Rydberg blockade on a 22-site patch of the square lattice, at detuning Δ = 0

22 atoms sit on a square grid of spacing 1 (dots are empty):
  .  1  2  .
  3  4  5  .
  6  7  8  9
 10 11 12 13
 14 15 16 17
 18 19 20  .
  . 21 22  .
A radius of 1.6 blockades 61 pairs. No such pair may be doubly excited. In units of half the Rabi frequency, H = −Σ σˣᵢ − Δk on the allowed configurations, where k counts excited atoms and Δ = 0. Bound the lowest energy E₀.

Bounds, including those on Hψ/ψ, ⟨k⟩ and the cliques' levels, are rounded outwards (lower ones down, upper ones up). Widths come from the printed bounds.

Keeping the blockade only inside the cliques {1,2}, {3,4,6,7}, {5,8,9}, {10,11,14,15}, {12,13,16,17}, {18}, {19,20,21,22} enlarges the space, which can only lower the energy. Each clique is then a superatom whose drive grows as √size, with lowest level −√4 = −2, −√3 > −1.733, −√2 > −1.415 and −√1 = −1, so E₀ ≥ −4×2 − 1.733 − 1.415 − 1 = −12.148.

Off-diagonal elements are ≤ 0, so E₀ ≥ min Hψ/ψ for any ψ > 0 (Barta). The N(k) configurations with k excitations leave at most F(k) atoms free to be excited. Take ψ = 0.56ᵏ. Then Hψ/ψ (last column) is lowest for an excited set that leaves the most free:
k | N | such a set | its free atoms | F | −k/0.56 − 0.56F ≥
0 | 1 | {} | {1…22} | 22 | −12.32
1 | 22 | {2} | {3,6…22} | 18 | −11.87
2 | 170 | {2,3} | {8…22} | 15 | −11.98
3 | 576 | {2,3,9} | {10,11,14…22} | 11 | −11.52
4 | 882 | {2,3,9,17} | {10,11,14,15,18,19,21,22} | 8 | −11.63
5 | 563 | {2,3,10,18,22} | {8,9,12,13,16,17} | 6 | −12.29
6 | 124 | {2,3,8,10,18,22} | {16,17} | 2 | −11.84
7 | 5 | {2,3,8,10,16,18,22} | {} | 0 | −12.5
So this ψ gives E₀ ≥ −12.50. From above, ψ = 0.5ᵏ weights the rows by N×0.25ᵏ ≈ 1, 5.50, 10.6, 9, 3.45, 0.550, 0.0303, 0.000305. The unrounded weights give ⟨k⟩ ≥ 2.337, so E₀ ≤ −(2/0.5)⟨k⟩ ≤ −9.34.

Now let ψ be any function of k. Barta gives E₀ ≥ −11.79 if every ratio r(k) = ψ(k+1)/ψ(k) has F(k)r(k) ≤ 11.79 − k/r(k−1). Rounding each down:
  r(0) = 11.79/22 → 0.535
  r(1) = (11.79 − 1/0.535)/18 → 0.551
  r(2) = (11.79 − 2/0.551)/15 → 0.544
  r(3) = (11.79 − 3/0.544)/11 → 0.57
  r(4) = (11.79 − 4/0.57)/8 → 0.596
  r(5) = (11.79 − 5/0.596)/6 → 0.566
  r(6) = (11.79 − 6/0.566)/2 → 0.594
and finally 11.79 − 7/0.594 ≈ 0.0055 ≥ 0. This is a tridiagonal eigenproblem with squared off-diagonals (k+1)F(k) = 22, 36, 45, 44, 40, 36, 14. Rayleigh's upper bound replaces F(k) by its mean (k+1)N(k+1)/N(k), giving 22, 2²×170/22 ≈ 30.9, 3²×576/170 ≈ 30.5, 4²×882/576 ≈ 24.5, 5²×563/882 ≈ 16.0, 6²×124/563 ≈ 7.93, 7²×5/124 ≈ 1.98.

Or each excited atom brings its own factor:
atoms | neighbours | factor | true occupation ≈
2, 22 | 2: {1,4,5} | 0.57 | 0.25
1, 21 | 1: {2,3,4,5} | 0.57 | 0.11
3, 18 | 3: {1,4,6,7} | 0.72 | 0.20
9, 17 | 9: {5,8,12,13} | 0.61 | 0.21
6, 14 | 6: {3,4,7,10,11} | 0.44 | 0.11
10 | 10: {6,7,11,14,15} | 0.56 | 0.14
13 | 13: {8,9,12,16,17} | 0.36 | 0.07
5, 20 | 5: {1,2,4,7,8,9} | 0.5 | 0.06
4, 19 | 4: {1,2,3,5,6,7,8} | 0.32 | 0.03
8, 16 | 8: {4,5,7,9,11,12,13} | 0.61 | 0.10
7, 15 | 7: {3,4,5,6,8,10,11,12} | 0.44 | 0.05
11 | 11: {6,7,8,10,12,14,15,16} | 0.56 | 0.06
12 | 12: {7,8,9,11,13,15,16,17} | 0.36 | 0.04
Of the 2343 configurations, none is worse than the first of these three:
  none excited, all free: −4×0.57 − 2×0.72 − 2×0.32 − 2×0.5 − 4×0.44 − 4×0.61 − 2×0.56 − 2×0.36 ≥ −11.400
  {2,3,9,11,17,18,22} excited, none free: −2/0.57 − 2/0.72 − 2/0.61 − 1/0.56 ≥ −11.351
  {2,3,9,10,17,18,22} excited, none free: −2/0.57 − 2/0.72 − 2/0.61 − 1/0.56 ≥ −11.351
So E₀ ≥ −11.400, against −12.50 with one factor.

Barta's and Rayleigh's bounds, each optimized separately, with parameters counted after symmetry and widths relative to the 9.6478 that driving provably gains:
  ψ(k), from the two tridiagonal eigenvalues (7 parameters): [−11.7862, −9.3799], 25%
  a factor per excited atom (13 parameters): [−11.3688, −9.6035], 18%
  × a function of k (19 parameters, 0.1 s): [−10.6758, −9.6137], 11%
  × a factor per free atom (31 parameters, 0.2 s): [−9.8435, −9.6452], 2.1%
  × pair factors at distance 2 in the blockade graph (66 parameters, 1 s): [−9.7556, −9.6462], 1.1%
  eigenvector (all 2343 configurations): [−9.6479, −9.6478]

Eigenvectors also give E₀ ≥ −9.0457 at Δ = −0.25 and −10.315 at 0.25. By concavity in Δ, the ground state's ⟨k⟩ lies between 4(9.6478 − 9.0457) = 2.4084 and 4(10.315 − 9.6478) = 2.6688.